Sum-rule bounds on the π polarizability of acrylic acid

Acrylic acid, C₃H₄O₂, has the SMILES C=CC(=O)O, whose order numbers its heavy atoms. It is held planar, with these (y, z) in Å: C1 (0.29, −1.56), C2 (−0.46, −0.46), C3 (0.17, 0.88), O4 (1.36, 1.12), O5 (−0.77, 1.86), H on C1 (−0.14, −2.56), H on C1 (1.38, −1.49), H on O5 (−0.28, 2.71). The other hydrogens lie on the outer bisectors, with C–H = 1.09 Å. Ĥ is the Coulomb Hamiltonian of 6 π electrons (32 more are frozen) in 5 orbitals: π₁² π₂² π₃² of Hartree–Fock (RHF) in cc-pVDZ, and the 2 virtual π combinations closest to the STO-3G space. Its rounded integrals define a finite-basis problem, not the continuum one. Energies are in Eh, with totals counted from E(RHF) = −265.678 Eh. The Fock levels are π₁ −0.625 (48% on O5), π₂ −0.483 (44% each on O4 and O5), π₃ −0.398 (47% on C2), π₄ 0.185 (37% on C1) and π₅ 0.362. Percentages are uncertified weights of orbitals on atoms and, below, of vectors in excitations i → a of the RHF determinant (only the largest are listed).

ψ is the lowest of 50 ¹A′ states (in Cs). An excited state n, at ω above it, has strength s = |⟨n|Z|ψ⟩|², where Z sums the electrons' coordinates. Bound α_zz = 2Σs/ω, and likewise α_yy, in atomic units, from the sums m_k = Σsωᵏ, which are expectation values in ψ, and a sharp floor under ω. Bounds are rounded outwards. Widths are taken from the printed bounds; other table entries, intermediate steps and diagnostics use unrounded values.

Z takes ψ into 49 excited ¹A′ states, as 78% π₃ → π₄, 6.6% π₁ → π₄ and 5.9% π₂ → π₄. The lowest (44% π₃ → π₄) has ω ≥ Δ = 0.386. Both ψ and Δ come from an untimed diagonalization, and are then verified. The sums are m₀ = 2.38610, m₁ = 1.02486, m₂ = 0.451369 and m₃ = 0.206810. Putting every ω at Δ gives Unsöld's α_zz ≤ 2m₀/Δ = 4.7722/0.386 ≈ 12.4. The mean is a₁ = m₁/m₀ = 0.42951, so by convexity α_zz ≥ 4.7722/0.42951 ≈ 11.11. With the variance b₁² = m₂/m₀ − a₁² ≈ 0.00468, the worst case is a 2×2 matrix with elements a₁, b₁ and a* that has one level at Δ. That needs a* = 0.386 + 0.00468/(0.42951 − 0.386) ≈ 0.494, so α_zz ≤ 4.7722/(0.42951 − 0.00468/0.4937) ≈ 11.37. From m₃ the true element is a₂ ≈ 0.7283, and 4.7722/(0.42951 − 0.00468/0.7283) ≈ 11.279 is a lower bound again. In general the sums through m_2k fix k Lanczos steps, and α_zz = 2m₀/(a₁ − b₁²/(a₂ − b₂²/…)). As the derivatives of 1/ω alternate in sign, this is too low when cut off after a_k (Gauss), and too high when closed by the a* that puts a pole at Δ (Radau):
k | a_k | b_k | a* | α_zz ≥ | ≤ | width/middle
1 | 0.4295 | 0.06844 | 0.4937 | 11.11 | 11.37 | 2.3%
2 | 0.7283 | 0.3191 | 0.8199 | 11.279 | 11.315 | 0.32%
3 | 1.290 | 0.3926 | 0.7142 | 11.3005 | 11.3054 | 0.043%
4 | 1.065 | 0.4152 | 0.8768 | 11.3035 | 11.3044 | 0.0080%

The 4 steps take 0.1 ms. At k = 2, Gauss puts the rounded strengths 2.278 at 0.415 and 0.108 at 0.743, and Radau 1.470 at 0.386, 0.905 at 0.492 and 0.011 at 1.099. The uncertified spectrum's main lines are 0.570 at 0.387 (44% π₃ → π₄), 1.19 at 0.405 (47% π₃ → π₄) and 0.499 at 0.481 (23% π₂ → π₄). Radau's pole at Δ gives 67% of its bound, and the real level 26% of α_zz. The upper side has 31% of the unrounded slack. The oscillator strengths sum to 2m₁ = 2.05, against 6 active electrons.

Y takes ψ into 49 excited ¹A′ states, as 44% π₂ → π₄, 31% π₃ → π₅ and 15% π₂ → π₅. The lowest (44% π₃ → π₄) has ω ≥ Δ = 0.386. Here m₀ = 2.492, so α_yy ≤ 4.984/0.386 ≈ 13.0, and then:
k | a_k | b_k | a* | α_yy ≥ | ≤ | width/middle
1 | 0.4942 | 0.08932 | 0.4597 | 10.08 | 10.46 | 3.7%
2 | 0.7645 | 0.3248 | 0.7323 | 10.301 | 10.354 | 0.51%
3 | 0.9863 | 0.3609 | 0.8987 | 10.3375 | 10.3451 | 0.073%

By each table's last row, the difference α_zz − α_yy lies in [0.9584, 0.9669], and its sign is settled at k = 1. At a frequency ν < 0.386, 2/ω becomes 1/(ω − ν) + 1/(ω + ν). At k = 4, the ν² coefficient of α_zz lies in [65.606, 65.695], and α_zz(ν) in:
ν | k = 1 | k = 2 | k = 4
0.12 | [12.05, 12.44] | [12.292, 12.363] | [12.3372, 12.3401]
0.23 | [15.5, 16.8] | [16.19, 16.54] | [16.390, 16.420]
0.35 | [33.0, 54.0] | [38.6, 50.3] | [42.9, 46.6]

Changing C3–O5 from 1.36 Å (moving its two sides rigidly), with new orbitals:
C3–O5 | Δ | m₀ | a₁ | b₁ | α_zz at k = 1 | at k = 4
1.20 Å | 0.391 | 2.388 | 0.4526 | 0.0816 | [10.55, 10.88] | [10.7875, 10.7886]
1.50 Å | 0.384 | 2.353 | 0.4176 | 0.0667 | [11.26, 11.51] | [11.4628, 11.4636]
1.60 Å | 0.382 | 2.324 | 0.4122 | 0.0679 | [11.27, 11.52] | [11.4821, 11.4829]

So α_zz rises at each step from 1.20 Å to 1.60 Å.